Error bounds on the C3–C4 spin correlation in 1,4-dichlorobenzene

1,4-Dichlorobenzene, C₆H₄Cl₂, has the SMILES Clc1ccc(Cl)cc1, whose order numbers its heavy atoms. It is held planar, with these (y, z) in Å and their images under y → −y and z → −z: Cl1 (0, −3.11), C2 (0, −1.39), C3 (−1.21, −0.70). Hydrogens lie on the outer bisectors, with C–H = 1.09 Å. Ĥ is the Coulomb Hamiltonian of 10 π electrons (64 more are frozen) in 8 orbitals: π₁² π₂² π₃² π₄² π₅² of Hartree–Fock (RHF) in cc-pVDZ, and the 3 virtual π combinations closest to the STO-3G space. Its rounded integrals define a finite-basis problem, not the continuum one. Energies are in mEh, with totals counted from E(RHF) = −1148.560 Eh. The Fock levels are π₁ −568 (17% each on C2 and C5), π₂ −518 (37% each on Cl1 and Cl6), π₃ −454 (36% each on Cl1 and Cl6), π₄ −364, π₅ −335 (23% each on C2 and C5), π₆ 204 (32% each on C2 and C5), π₇ 209 and π₈ 431. Percentages are uncertified weights of orbitals on atoms and, below, of vectors in excitations i → a of the RHF determinant (only the largest are listed).

ψ is the lowest of 320 ¹Ag states (in D₂h), and A is the C3–C4 spin correlation, the scalar product of the π spins on the two atoms, averaged over its D₂h images. Operators are projected on these states. Atomic orbitals are the valence STO-3G functions, projected on the active orbitals and Löwdin-orthogonalized. Enclose ⟨A⟩ in ψ from the means E, a and standard deviations σ, Δ of Ĥ, A in trial states φ: configuration interaction truncated by excitation rank. A sharp floor under the second level may be used. Bounds are rounded outwards. Widths are taken from the printed bounds; other table entries, intermediate steps and diagnostics use unrounded values.

As an exception, ratios quoted in the text come from the printed numbers. Bounds on sin θ and the margin after ± are rounded up, and the worst-case cos θ down.

On the ¹Ag states, verified factorizations give A₋ = −0.75 ≤ A ≤ A₊ = 0.25. The determinant's Δ² = 0.230² is 19% π₁ π₄ → π₇ π₈, 17% π₄² → π₇² and 11% π₅ → π₈, and its σ² = 228² is 16% π₄ π₅ → π₆ π₇, 12% π₄² → π₇² and 8.1% π₁ π₄ → π₇ π₈. The second ¹Ag level (22% π₃ → π₆), rounded down, is β = 301. A verified Cholesky factorization of Ĥ − β plus a rank-one term proves that only ψ lies below it (this step needs the whole matrix, and is not timed below).

Write ψ = φ cos θ + χ sin θ, with χ ⊥ φ. Any admixture of levels above β adds to the spread of φ's energy, so (Temple, Eckart) tan θ ≤ σ/(β − E), which for CISD is 74.65/(301 + 63.7): at worst, sin θ = 0.2006 and cos θ = 0.9796. If B ⪰ 0 has mean b in φ, Cauchy–Schwarz gives ⟨B⟩ ≥ ⟨ψ|B|φ⟩²/b ≥ (b cos θ − Δ sin θ)²/b for a positive bracket (Weinhold). Here a = −0.236 and Δ = 0.2545. For B = A + 0.75 the bracket is 0.514×0.9796 − 0.2545×0.2006 = 0.452, so ⟨A⟩ ≥ −0.75 + 0.452²/0.514 ≈ −0.36. For B = 0.25 − A the bracket is 0.486×0.9796 − 0.2545×0.2006 = 0.425, so ⟨A⟩ ≤ 0.25 − 0.425²/0.486 ≈ −0.12. Without Δ, the bound a ± (A₊ − A₋) sin θ = −0.236 ± 0.201 is 1.7 times as wide.

The same steps for each trial state, with the milliseconds taken to find it, give:
φ | dimension | ms | E | σ | a | Δ | sin θ ≤ | lower | upper
RHF | 1 | <0.1 | 0.0 | 228 | −0.168 | 0.230 | 0.605 | −0.57 | 0.16
CISD | 42 | 0.2 | −63.7 | 74.7 | −0.236 | 0.254 | 0.201 | −0.36 | −0.12
CISDT | 124 | 0.6 | −64.7 | 67.8 | −0.238 | 0.252 | 0.183 | −0.35 | −0.13
CISDTQ | 246 | 2 | −67.8 | 9.09 | −0.245 | 0.258 | 0.0247 | −0.259 | −0.232
CISDTQ5 | 302 | 4 | −67.8 | 8.83 | −0.245 | 0.258 | 0.0240 | −0.258 | −0.232

The RHF value, −0.1681, is first excluded by CISDTQ, and CISDTQ5 proves that correlation in this space lowers ⟨A⟩ by 0.063 to 0.090. ⟨A⟩ is negative, as CISD is the first to prove. The width at CISDTQ5 is 34% of 0.0773, the distance from RHF's −0.1681 to the uncertified true −0.2454.

Diagonalization (uncertified) gives E₀ = −67.84 and ⟨A⟩ = −0.2454, and locates the slack. For some of the trial states, the table compares the bound on sin θ that an exact E₀ would allow with the true value, and then shows what the error χ is made of and how much it changes ⟨A⟩:
φ | E − E₀ | Eckart's √((E − E₀)/(β − E₀)) | true sin θ | χ | unsigned cosine of χ and (A − a)φ | linear term, sin 2θ ⟨χ, Aφ⟩ | ⟨A⟩ − a
CISD | 4.1 | 0.11 | 0.059 | 64% quadruples | 0.30 | −0.0089 | −0.0091
CISDT | 3.2 | 0.093 | 0.050 | 90% quadruples | 0.29 | −0.0074 | −0.0075
CISDTQ | 0.033 | 0.0096 | 0.0037 | 91% 6-fold excitations | 0.066 | −0.00013 | −0.00013
CISDTQ5 | 0.031 | 0.0093 | 0.0036 | 98% 6-fold excitations | 0.064 | −0.00012 | −0.00012

At CISDT, the bound on sin θ is 3.7 times the truth: it allows for an error only 369 above E₀, while the root-mean-square excitation is 1360. For CISDT, (A − a)φ is 69% doubles and χ mainly quadruples, and taking the two as parallel overstates the linear term 3.4-fold.

With CISDTQ5's sin θ ≤ 0.0240, the same quantity at some other places (* averaged over equivalent places) is bounded too:
place | range | RHF | a | Δ | lower | upper
Cl1–C2* | [−0.75, 0.25] | −0.0152 | −0.0128 | 0.0687 | −0.0165 | −0.0093
C2–C3* | [−0.5, 0.25] | −0.159 | −0.234 | 0.181 | −0.243 | −0.224
Cl1–C3* | [−0.5, 0.25] | −0.0064 | −0.0086 | 0.0485 | −0.0113 | −0.0061
Cl1–C4* | [−0.5, 0.25] | −0.0001 | 0.0022 | 0.0327 | 0.0003 | 0.0040
Cl1–C5* | [−0.75, 0.25] | −0.0033 | −0.0052 | 0.0608 | −0.0086 | −0.0021
Cl1–Cl6 | [−0.75, 0.25] | −0.0002 | −0.0003 | 0.0197 | −0.0017 | 0.0009
C2–C4* | [−0.5, 0.25] | −5×10⁻⁶ | 0.048 | 0.147 | 0.040 | 0.055

This proves the order {C3–C4, C2–C3} < {Cl1–C2, Cl1–C3, Cl1–C5} < {Cl1–Cl6, Cl1–C4} < C2–C4.